Weighted clusters for the mixed-spin (1, 1/2) Heisenberg model on a bond-depleted checkerboard lattice, J = (1, 0.4, 0.6, 0.6)

Spins 1 (A sites) and 1/2 (B and C sites) sit on an infinite checkerboard lattice with 1/3 of its bonds removed. Its 2D cell has four sites (A1, A2, B, C), and B(1,0) is B shifted by (1,0) cells. Each cell's eight bonds form four symmetry classes:
class 1, J₁ = 1: A1–B, A2–B (making three-site paths)
class 2, J₂ = 0.4: A1–B(1,0), A2–B(1,0) (making three-site paths)
class 3, J₃ = 0.6: A1–C, A2–C(0,1) (making three-site paths)
class 4, J₄ = 0.6: A1–A1(1,0), A2–A2(1,0) (making chains)
H = Σ J Sᵢ·Sⱼ counts each bond once, with ħ = 1. Bound the ground-state energy per site, e.

Bounds are rounded outwards (lower ones down, upper ones up), and a tiny safety margin can shift even round values. Unless stated otherwise, gaps and percentages come from the printed numbers.

Let c₁, c₂, c₃, c₄ be the means of ⟨S·S⟩ over each class. Then e = 0.5 c₁ + 0.2 c₂ + 0.3 c₃ + 0.3 c₄. Adding angular momenta shows 2c₁ ≥ −3/2 on a two-arm star (B, A1, A2), 2c₃ ≥ −3/2 on a two-arm star (C, A1, A2(0,−1)), c₁ + c₃ + 2c₄ ≥ −4 on a four-arm star (A1, B, C, A1(1,0), A1(−1,0)) and c₁ + c₂ + c₄ ≥ −2 on a triangle (B, A1, A1(−1,0)). Multiplying by 0.125, 0.125, 0.05 and 0.2 and summing gives e ≥ −0.9750.

Any state bounds e from above. These repeat a unit along the given cell vectors, perhaps with commuting or disjoint gates on top, so that interval arithmetic can evaluate them on the infinite lattice.
optimized unit | repeated by | e ≤
eight unentangled spins | (2,0) (0,1) | −0.6 + 10⁻⁶
eight spins with 16 commuting gates exp(−iθSᶻSᶻ), one a bond, in local axes | (2,0) (0,1) | −0.7685
one 8-site cluster | (2,0) (0,1) | −0.7524
one 8-site cluster joined by two 3-site gates | (2,0) (0,1) | −0.7886

For Anderson's cluster bound, spread one cell's total couplings, 2 for c₁, 0.8 for c₂, 1.2 for c₃ and 1.2 for c₄, over the matching terms in a cluster, to make an operator W. Averaged over its symmetry copies, ⟨W⟩ = 4e in the ground state, so e ≥ λ/4 for its lowest eigenvalue λ. The weights can be tuned, and other terms added with weights that cancel over equivalent places, since neither changes that average. These are six of 50 clusters tried with tuned weights, each the best trade-off of bound and simplicity in its size range, except VI, picked as a weaker contrast:
I, A1 with four of its five neighbours: A1, B, A1(−1,0), C, A1(1,0)
II, A1 with its five neighbours and one further site: A1, B, A1(−1,0), B(1,0), A1(1,0), C, C(1,0)
III, A1 with its five neighbours and two further sites: A1, B, A1(−1,0), B(1,0), A1(1,0), C, A2, C(1,0)
IV, a class-3 bond with its five neighbours and two further sites: A1, C, A1(1,0), B(1,0), B, A1(−1,0), A2(0,−1), A2, C(1,0)
V, a class-3 bond with its five neighbours and four further sites: A1, C, A1(1,0), B(1,0), B, A1(−1,0), A2(0,−1), A2(1,−1), C(1,0), A2, A2(1,0)
VI, C with its two neighbours and eight further sites: C, A1, A2(0,−1), A1(1,0), A2(1,−1), B(1,0), B(1,−1), B, B(0,−1), B(2,0), B(2,−1)

The table has certified lower bounds on e, with the number of free weights in brackets. The gap is from a row's best bound to the best trial state's energy, relative to that energy's magnitude, 0.7886.
cluster | sites | bonds by class | equal weights | tuned weights | added pair terms | added four-site terms | gap | seconds
I | 5 | 1+1+1+2 | −0.9210 | −0.9187 (1) | −0.9187 (2) | none free | 16% | 0.1
II | 7 | 2+2+2+2 | −0.9300 | −0.9087 (4) | −0.9081 (7) | −0.9081 (10) | 15% | 0.2
III | 8 | 3+3+2+2 | −0.9508 | −0.8717 (6) | −0.8699 (11) | −0.8698 (15) | 10% | 0.3
IV | 9 | 3+3+3+2 | −0.9568 | −0.8574 (7) | −0.8534 (15) | −0.8532 (20) | 8.2% | 1
V | 11 | 4+3+4+4 | −0.9150 | −0.8510 (11) | −0.8370 (35) | not run | 6.1% | 29
VI | 11 | 4+4+2+2 | −1.0531 | −0.9539 (2) | −0.9455 (10) | −0.9431 (37) | 20% | 4
On V, tuned weights close 51% of the gap from −0.9150 and added pair terms 11%. The 9 sites of IV beat the 11 of VI by 0.0899.

Number the sites of V from 1 to 11. Each row's terms share its weight evenly.
for | terms | equal weight | mean in a ground state of that W | tuned weight
c₁ | 1–5 | 0.5 | −0.447 | 1.09
c₁ | 3–4 | 0.5 | −0.656 | 0.39
c₁ | 4–11 | 0.5 | −0.759 | 0.22
c₁ | 5–10 | 0.5 | −0.882 | 0.3
c₂ | 1–4 | 4/15 | 0.253 | 0.07
c₂ | 4–10 | 4/15 | 0.343 | 0.21
c₂ | 5–6 | 4/15 | 0.217 | 0.52
c₃ | 1–2 | 0.3 | −0.572 | 0.7
c₃ | 2–7 | 0.3 | −0.742 | 0.15
c₃ | 3–9 | 0.3 | −0.671 | 0.24
c₃ | 8–9 | 0.3 | −0.696 | 0.11
c₄ | 1–3 | 0.3 | −1.156 | 0.6
c₄ | 1–6 | 0.3 | −1.407 | 0.55
c₄ | 7–8 | 0.3 | −1.636 | 0.01
c₄ | 10–11 | 0.3 | −1.470 | 0.04
Equal weights let c₁ be −0.882 on 5–10 but −0.447 on the equivalent 1–5. Tuning gives these two terms the weights 0.30 and 1.1, and both means become −0.719 in a mixture of the tuned W's lowest states. For total Sᶻ = 0, 1, 2, 3, 4, W's lowest levels are −3.4038, −3.4038, −3.4026, −3.3601, −3.2786, and no other sector goes below the least of them. With these rounded weights, interval Cholesky factorization proves W ≥ −3.4039, so e ≥ −0.8510.

That optimum still tells apart operators that the lattice makes equivalent. Added terms equalize the sets (a), (b) and (c) in turn, each the best of up to four tried, using five of the 24 further free weights.
set | added terms | mean just before its turn | weight
(a) | S·S on 1–8 | −0.667 | 0.1
(a) | S·S on 3–7 | −0.965 | −0.05
(a) | S·S on 6–7 | −1.291 | −0.05
(b) | S·S on 1–11 | −0.691 | 0.1
(b) | S·S on 3–10 | −0.927 | −0.1
(b) | S·S on 6–10 | −0.788 | 0
(c) | S·S on 1–7 | 0.731 | −0.08
(c) | S·S on 3–8 | 0.854 | 0.08
The 15 earlier weights are now 1.33, 0.18, 0.04, 0.45, 0.32, −0.1, 0.58, 0.81, 0.19, 0.13, 0.07, 0.61, 0.6, −0.01, 0. With this rounding, W ≥ −3.3588, so e ≥ −0.8397, a gain of 0.0113. With unrounded weights, the three steps bring 53%, 37% and 10% of the gain. The table's −0.8370 comes from a separate certificate, with all 35 free weights tuned to seven decimals.

The best lower bound is the table's entry for V with added pair terms, whose certificate isn't printed. So −0.8370 ≤ e ≤ −0.7886, which is 0.1886 to 0.2370 below the unentangled state's −0.6. Diagonalizing 12 sites with periods (3,0) (0,1) gives an uncertified −0.7586, which the upper bound rules out for the infinite lattice.
uncertified mean | optimum of cluster V | best trial state | difference × coefficient in e
c₁ | −0.7163 | −0.7104 | 0.0030
c₂ | 0.3407 | 0.3433 | 0.0005
c₃ | −0.6660 | −0.5833 | 0.0248
c₄ | −1.1570 | −1.0906 | 0.0199
The last column adds up to 0.0482, which differs from cluster V's gap of 0.0484 owing to rounding.

Retuning cluster IV, without added terms, at other values of J₄ gives these bounds, beside its uncertified means:
J₄ | e ≥ | c₁ | c₂ | c₃ | c₄
0 | −0.6802 | −0.68 | −0.59 | −0.74 | 0.87
0.2 | −0.6441 | −0.69 | −0.10 | −0.73 | −0.64
0.4 | −0.7402 | −0.73 | 0.31 | −0.70 | −1.13
0.8 | −0.9803 | −0.73 | 0.42 | −0.66 | −1.25
1 | −1.1072 | −0.73 | 0.45 | −0.64 | −1.29
1.4 | −1.3696 | −0.71 | 0.48 | −0.59 | −1.33
Used as a trial state at another J₄, the original ground state has energy e + (0.5 c₄)(J₄ − 0.6), which can't be below that row's bound. Since e ≤ −0.7886, J₄ = 1.4 gives c₄ ≥ (−1.3696 + 0.7886)/0.4 ≥ −1.453 and J₄ = 0.2 gives c₄ ≤ (−0.6441 + 0.7886)/(−0.2) ≤ −0.722.